Quenched free energy of a disordered frustrated Ising chain

Ising spins ± sit on an infinite chain. A step adds a spin, with weight x if it equals the last one, times y if it differs from the one before that. Steps are independently of type A with (x, y) = (2, 6), B with (x, y) = (3, 3) or C with (x, y) = (6, 2), with probabilities 1/2, 1/4 and 1/4. Bound γ = lim ⟨ln Z⟩/N = −βf per step.

Bounds are rounded outwards (lower ones down, upper ones up), as are the least and greatest ratios below. Gaps come from the printed numbers.

The state is the last two spins, equal or not. From the old state (row) to the new (column), the transfer matrices are A = [2 6; 12 1], B = [3 3; 9 1] and C = [6 2; 12 1].

By Jensen, averaging Z itself bounds γ from above: (1/2)A + (1/4)B + (1/4)C = [13 17; 45 4]/4 has the characteristic polynomial 16λ² − 68λ − 713 and top eigenvalue (17 + 3√349)/8 ≈ 9.1306, so γ ≤ 2.2117. Multiplying each type's matrix by some c > 0 only adds ⟨ln c⟩ to γ, but can improve this annealed bound (Morita). Annealing shifts the types' frequencies to 0.550, 0.200 and 0.250, and c = (8, 11, 9) counters that. It gives [119 147; 399 36]/4, with eigenvalue (155 + 13√1429)/8 ≈ 80.8034, and subtracting (1/2) ln 8 + (1/4) ln 11 + (1/4) ln 9 leaves γ ≤ 2.2036. Such weights on runs of 2 and 3 steps give 2.203429 and 2.203417. From below, ln Z is convex in the entries' logarithms, so each entry may be replaced by its geometric mean: [2.9130 3.8337; 11.167 1] has eigenvalue 8.5691, and γ ≥ 2.1481.

End the product of matrices with the column e = (3, 4), which doesn't change γ. A step M after the k steps W multiplies Z by a weighted mean of the ratios of WMe's components to We's, whatever came earlier. So the mean logarithms of the least and greatest ratio bound γ.
k = 0: Ae = (30, 40): 10; Be = (21, 31): 7 to 31/4; Ce = (26, 40): 26/3 to 10. So (1/2) ln 10 + (1/4) ln 7 + (1/4) ln(26/3) ≤ γ ≤ (3/4) ln 10 + (1/4) ln(31/4), or 2.177 ≤ γ ≤ 2.239.
k = 1: AAe = (300, 400): 10; ABe = (228, 283): 283/40 to 38/5; ACe = (292, 352): 44/5 to 146/15; BAe = (210, 310): 10; BBe = (156, 220): 220/31 to 52/7; BCe = (198, 274): 274/31 to 66/7; CAe = (260, 400): 10; CBe = (188, 283): 283/40 to 94/13; CCe = (236, 352): 44/5 to 118/13. So 2.184 ≤ γ ≤ 2.217.
k = 2: AAAe = (3000, 4000): 10; AABe = (2154, 3019): 359/50 to 7.548; AACe = (2696, 3856): 674/75 to 241/25; ABAe = (2280, 2830): 10; ABBe = (1632, 2092): 136/19 to 7.393; ABCe = (2040, 2650): 170/19 to 9.364; ACAe = (2920, 3520): 10; ACBe = (2074, 2539): 7.102 to 7.214; ACCe = (2584, 3184): 646/73 to 199/22; BAAe = (2100, 3100): 10; BABe = (1533, 2335): 73/10 to 467/62; BACe = (1932, 2980): 46/5 to 298/31; BBAe = (1560, 2200): 10; BBBe = (1128, 1624): 94/13 to 406/55; BBCe = (1416, 2056): 118/13 to 514/55; BCAe = (1980, 2740): 10; BCBe = (1413, 1975): 157/22 to 7.209; BCCe = (1764, 2476): 98/11 to 9.037; CAAe = (2600, 4000): 10; CABe = (1934, 3019): 967/130 to 7.548; CACe = (2456, 3856): 614/65 to 241/25; CBAe = (1880, 2830): 10; CBBe = (1376, 2092): 344/47 to 7.393; CBCe = (1736, 2650): 434/47 to 9.364; CCAe = (2360, 3520): 10; CCBe = (1694, 2539): 847/118 to 7.214; CCCe = (2120, 3184): 530/59 to 199/22. The unrounded ratios give 2.196 ≤ γ ≤ 2.213.

Gaps are relative to the plain annealed bound's excess over the last row's midpoint, 0.0083.
k | sequences | γ ≥ | γ ≤ | gap | time
2 | 27 | 2.196 | 2.213 | 205% | <0.01 s
3 | 81 | 2.1984 | 2.2069 | 102% | <0.01 s
4 | 243 | 2.2016 | 2.2060 | 53% | <0.01 s
5 | 729 | 2.2021 | 2.2044 | 28% | <0.01 s
6 | 2,187 | 2.2029 | 2.2041 | 14% | 0.02 s
7 | 6,561 | 2.20306 | 2.20366 | 7.2% | 0.03 s
8 | 19,683 | 2.20328 | 2.20359 | 3.7% | 0.07 s
10 | 177,147 | 2.203378 | 2.203459 | 0.98% | 0.8 s

The periodic chain ABCA = [2592 3156; 2952 4411] grows at 2.2020 per step, below γ. Long pure stretches, with eigenvalues 10, 2 + 2√7 and 9, give 2.1973, below γ.